A screened interlayer exciton

For layers 1 apart with screening length r₀ = 10, the attraction is modelled as v = ∫₀^∞ e^(−t) dt/√(r² + 1 + 100t²). In excitonic units the relative motion in the continuum plane has H = −½∇² + V, with V = −v. Enclose E, the lowest level with angular momentum m = 3.

Bounds are rounded outwards (lower ones down, upper ones up), and coefficients so as to lower each tangent and raise the parabola. Gaps and percentages come from the printed numbers.

On radial functions, with measure r dr, H = −½(d²/dr² + (1/r)d/dr) + 4.5/r² + V. Near 0, v ≈ 0.2510, and far out v ≈ 1/r − 100.5/r³. Since V ≥ −1/r, the Coulomb level with no nodes, n = 7/2, gives E ≥ −1²/(2·3.5²) = −2/49. V is convex in 1/r, so it lies above its tangent at r = 17, −0.00974 − 0.6894/r. Hence E ≥ −0.00974 − 0.6894²/(2·3.5²) ≥ −0.02914. V is concave in r², so it lies below the parabola −0.06 + 0.00004031r² that touches at r = 21. Its frequency is ω = √0.00008062, so E ≤ −0.06 + 4ω ≤ −0.024.

The positive function ψ = r³ (r + 4.6)^(0.92) exp(−0.234r) has
  Hψ/ψ = V − 0.027378 + 0.119/r + 0.91528/(r + 4.6) + 0.0368/(r + 4.6)².
Interval arithmetic shows that this exceeds −0.0283 everywhere, so by Barta's theorem E does too.
Some values, each from the unrounded v:
r | r·v | V | tangent | parabola | Hψ/ψ
0.6 | 0.142 | −0.237 | −1.16 | −0.0600 | 0.111
2 | 0.361 | −0.180 | −0.354 | −0.0598 | −0.00872
5 | 0.585 | −0.117 | −0.148 | −0.0590 | −0.0249
10 | 0.752 | −0.0752 | −0.0787 | −0.0560 | −0.0278
20 | 0.880 | −0.0440 | −0.0442 | −0.0439 | −0.0282
30 | 0.930 | −0.0310 | −0.0327 | −0.0237 | −0.0279
50 | 0.968 | −0.0194 | −0.0235 | 0.0408 | −0.0276
100 | 0.991 | −0.00991 | −0.0166 | 0.343 | −0.0273

Temple's E ≥ ⟨H⟩ − variance/(ρ − ⟨H⟩) needs a floor ρ under all but one level of m = 3. The tangent at r = 26, with n = 9/2, gives −0.00446 − 0.7989²/(2·4.5²) ≥ −0.02022. That is used as ρ. The trial φ = r³ (1 + 0.24r)exp(−0.24r) has Hφ = r³ (0.2304 − 0.006912r)exp(−0.24r) + Vφ, so ⟨H⟩ ≈ 0.01920 − 0.04727 = −0.02807, the first term being kinetic, with variance 1.59e-8. Subtracting 1.59e-8/0.00785 gives E ≥ −0.02808.

Lehmann's and Ritz's bounds from r³ (1 + αr)exp(−αr), with a geometric sequence of α chosen afresh in each row. The moments (uncertified) are Ritz's, and the variance is that of the mixture with the highest Temple bound. Gaps are relative to the binding at the best upper bound.
functions | first α | ratio | ⟨r⟩ | ⟨v⟩ | variance | lower | upper | gap/binding | seconds, given the α
1 | 0.24 | – | 20.1 | 0.0473 | 1.6e-8 | −0.0280737 | −0.0280716 | 7.5e-5 | 0.005
2 | 0.24 | 1.2 | 20.2 | 0.0471 | 4.1e-9 | −0.02807303 | −0.02807260 | 1.5e-5 | 0.007
3 | 0.24 | 1.3 | 20.2 | 0.0470 | 3.3e-10 | −0.028072694 | −0.028072652 | 1.5e-6 | 0.007
5 | 0.2 | 1.2 | 20.2 | 0.0470 | 1.1e-10 | −0.028072675 | −0.028072661 | 5.0e-7 | 0.01

So −0.028072675 ≤ E ≤ −0.028072661. Half of the variance comes from r < 12 with one function, and from r < 7.8 with 5. Relative to the binding energy, the earlier lower bounds fall short of the best upper one by 45% (Coulomb), 3.8% (tangent) and 0.81% (Barta).

Some low levels:
m, level | tangent | parabola | lower | upper
0, 1 | −0.1494 | −0.101 | −0.121015 | −0.121014
1, 1 | −0.0741 | −0.0564 | −0.067382 | −0.067381
0, 2 | −0.0741 | −0.0356 | −0.052668 | −0.052667
2, 1 | −0.04442 | −0.0356 | −0.041980 | −0.041979
1, 2 | −0.04442 | −0.024 | −0.036572 | −0.036571
0, 3 | −0.04442 | −0.01709 | −0.030360 | −0.030359
So 2p lies at least 0.0147 below 2s, with which 1/r makes it degenerate. The first two s levels' upper bounds give binding energies in the ratio 2.3, against 9 for 1/r.